Casimir bounds for Mn₅ as a bow tie

Site 1 is Mn²⁺ (s = 5/2); sites 2, 3, 4, 5 are Mn³⁺ (s = 2). H = Σ J Sᵢ·Sⱼ over 6 bonds (model values, cm⁻¹):
J = 10 on 2–3, 4–5
J = 2 on 1–2, 1–3, 1–4, 1–5
Bound E₀, the lowest of its 3750 energies, by splitting H into solvable pieces.

Bounds are rounded outwards (lower ones down, upper ones up). Gaps come from the printed bounds.

If H is a sum of pieces, E₀ is at least the sum of their lowest eigenvalues. S(A) sums the spins on the sites A, so S(A)² = Σ s(s+1) + 2Σ Sᵢ·Sⱼ. Two such spins of sizes a and b, coupled to c (written a ⊗ b → c), have S(A)·S(B) = [c(c+1) − a(a+1) − b(b+1)]/2. Images are under the 8 symmetries generated by (4 5), (2 3) and (2 4)(3 5).

Minimizing each bond, E₀ ≥ −4×2×2×(5/2 + 1) − 2×10×2×(2 + 1) = −176. That would need S₁·S(2,3,4,5) = −4×7 = −28, below its minimum −22.5.

A star is a site with some of its neighbours. A linear program shares the couplings among stars:
  2 S₂·S(1,3) ≥ −2×2×(9/2 + 1) = −22; likewise S₃·S(1,2), S₄·S(1,5) and S₅·S(1,4)
  6 S₂·S₃ ≥ −6×2×(2 + 1) = −36; likewise S₄·S₅
Pairs in several pieces get their full J: 6 + 2×2 = 10 on 2–3 (and pairs equivalent by symmetry). So E₀ ≥ −4×22 − 2×36 = −160. No weights do better: ⟨Sᵢ·Sⱼ⟩ = −5 on 1–2, 1–3, 1–4, 1–5; −6 on 2–3, 4–5 obeys all such inequalities at this energy. But it makes S(1,2,3)² = 20.75 + 2×(−2×5 − 6) = −11.25, below its minimum 0.75.

Adding triangles:
  S(1,2,3)² ≥ (1/2)×(3/2) = 0.75; likewise S(1,4,5)²
  8 S₂·S₃ ≥ −8×2×(2 + 1) = −48; likewise S₄·S₅
Pairs in several pieces get their full J: 8 + 2 = 10 on 2–3 (and pairs equivalent by symmetry). Subtract the squares' s(s+1) terms, 2×8.75 + 4×6 = 41.5. So E₀ ≥ 2×0.75 − 2×48 − 41.5 = −136.

S(A)², S(B)² and S(A)·S(B) commute, so mixed pieces are solvable too, bonded or not:
  2 S₁·S(2,3) + 5 S(2,3)² is least at 5/2 ⊗ 0 → 5/2: 2×0 + 5×0 = 0 [2 images]
Subtract the squares' s(s+1) terms, 20×6 = 120. So E₀ ≥ −120.

Any state's mean energy bounds E₀ from above. A collinear state with 2, 4 down frustrates 1–3, 1–5 and gives −2×40 − 2×10 + 2×10 = −80. In a coupled state Sᵢ acts as gᵢS(A) (projection theorem), with g = 1 at first. Joining A to B adds the energy K times the product S(A)·S(B), where K = Σ J gᵢgⱼ over the bonds between them:
  S₂ with S₃, 2 ⊗ 2 → 0: product (0 − 6 − 6)/2 = −6, K = 10, energy −60.
  S₄ with S₅, 2 ⊗ 2 → 0: product (0 − 6 − 6)/2 = −6, K = 10, energy −60.
So E₀ ≤ −2×60 = −120, with S = 5/2 carried by S₁.

method | certified E₀ | relative gap to −120.00
6 bonds | ≥ −176.00 | 47%
+ 15 stars | ≥ −160.00 | 33%
+ 2 triangles | ≥ −136.00 | 13%
2 pieces as above | ≥ −120.00 | 0
SDP, ⟨O†O⟩ ≥ 0 for O linear in the spins (3 moments, <0.1 s) | ≥ −123.51 | 2.9%
SDP, O quadratic (16 moments, <0.1 s) | ≥ −120.41 | 0.34%
collinear | ≤ −80.00 | 33%
coupled | ≤ −120.00 | 0

The bounds meet: E₀ = −120 cm⁻¹ exactly, and the coupled state minimizes every piece of the last split at once.